Levels of a sum of two powers, bounded by its classical partition function

In the continuum in three dimensions, H = −∇² + V(r) (ħ = 1, mass ½), with V(r) = r³ + 4√r. Bound the lowest level E for ℓ = 0, 1, 2, 5, 7, 9 and 10, from integrals of the Boltzmann factor e^(−tV). Errors, in brackets, are relative to the kinetic energy.

Bounds are rounded outwards (lower ones down, upper ones up). Errors come from the printed numbers, unless stated otherwise.

Dividing out r^ℓ makes each of these levels a ground state in D = 3 + 2ℓ dimensions. There the classical partition function is Z = cJ/t^(D/2), with J = ∫r^(D−1) e^(−tV) dr and c = 2^(1−D)/Γ(D/2). Golden–Thompson gives e^(−tE) ≤ Z for every t (Symanzik's bound). One can instead bound the kinetic energy by the density's entropy (log-Sobolev), and then use Gibbs' variational principle. That raises the bound to E ≥ (D ln(e/2) − ln Z)/t, which is exact for an oscillator. For comparison, Hardy's inequality gives E ≥ min[V + 0.25(D − 2)²/r²]. From above, ψ = e^(−tV/2) has the energy ⟨V⟩ + 0.25t²⟨V′²⟩, where V′ = 2/√r + 3r². Integrals are enclosed in interval arithmetic, and errors are measured from the middle of a validated node count's interval.

For ℓ = 0, D = 3, c = 1/(2√π) and 7.19880 < E < 7.19881, with a kinetic energy near 2.49.
- Hardy's inequality gives the minimum of V + 0.25/r², at r ≈ 0.52, so E ≥ 3.94 (131%).
- Symanzik, at t = 0.81: J ≈ 0.02224 and ln Z ≈ −4.755, so E ≥ 5.87 (53%).
- Log-Sobolev, at t = 0.6: J ≈ 0.0552764, so tE is at least about 0.92056 + 3.39468, and E ≥ 7.1920 (0.27%). Numerically, Gibbs' step causes 89% of the unrounded error.
- The trial state, at t = 0.57: ⟨V⟩ ≈ 4.8297 and ⟨V′²⟩ ≈ 30.2235, so E ≤ 7.285 (3.5%).

The log-Sobolev bound in the other sectors:
ℓ | c | t | J | ln Z | lower
1 | 1/(12√π) | 0.6 | 0.0500810 | −4.77432 | 10.5143 (0.16%)
2 | 1/(120√π) | 0.59 | 0.081165 | −6.0244 | 13.851 (0.23%)
5 | 1/(665280√π) | 0.55 | 2.0095 | −9.3965 | 24.337 (0.25%)
7 | 1/(518918400√π) | 0.53 | 38.323 | −11.5971 | 31.723 (0.23%)
9 | 1/(670442572800√π) | 0.51 | 1199.6 | −13.6437 | 39.387 (0.21%)
10 | 1/(28158588057600√π) | 0.5 | 7875.1 | −14.5986 | 43.312 (0.20%)

The other two lower bounds, the trial state's upper bound, and the true level with its uncertified kinetic energy:
ℓ | Hardy | Symanzik | trial state | E between | ⟨T⟩
1 | 7.24 (78%) | 8.32 (53%) | 10.551 (0.71%) | 10.52118 and 10.52119 | 4.18
2 | 10.42 (58%) | 10.74 (52%) | 13.906 (0.69%) | 13.8647 and 13.8648 | 5.99
5 | 20.5 (32%) | 18.1 (53%) | 24.455 (0.74%) | 24.3669 and 24.3670 | 11.9
7 | 27.7 (25%) | 23.3 (52%) | 31.88 (0.73%) | 31.7609 and 31.7610 | 16.2
9 | 35.2 (21%) | 28.7 (52%) | 39.56 (0.63%) | 39.4298 and 39.4299 | 20.6
10 | 39.0 (19%) | 31.5 (52%) | 43.49 (0.58%) | 43.3573 and 43.3574 | 22.9

Hardy beats Symanzik for ℓ = 5, 7, 9 and 10, but never beats log-Sobolev here.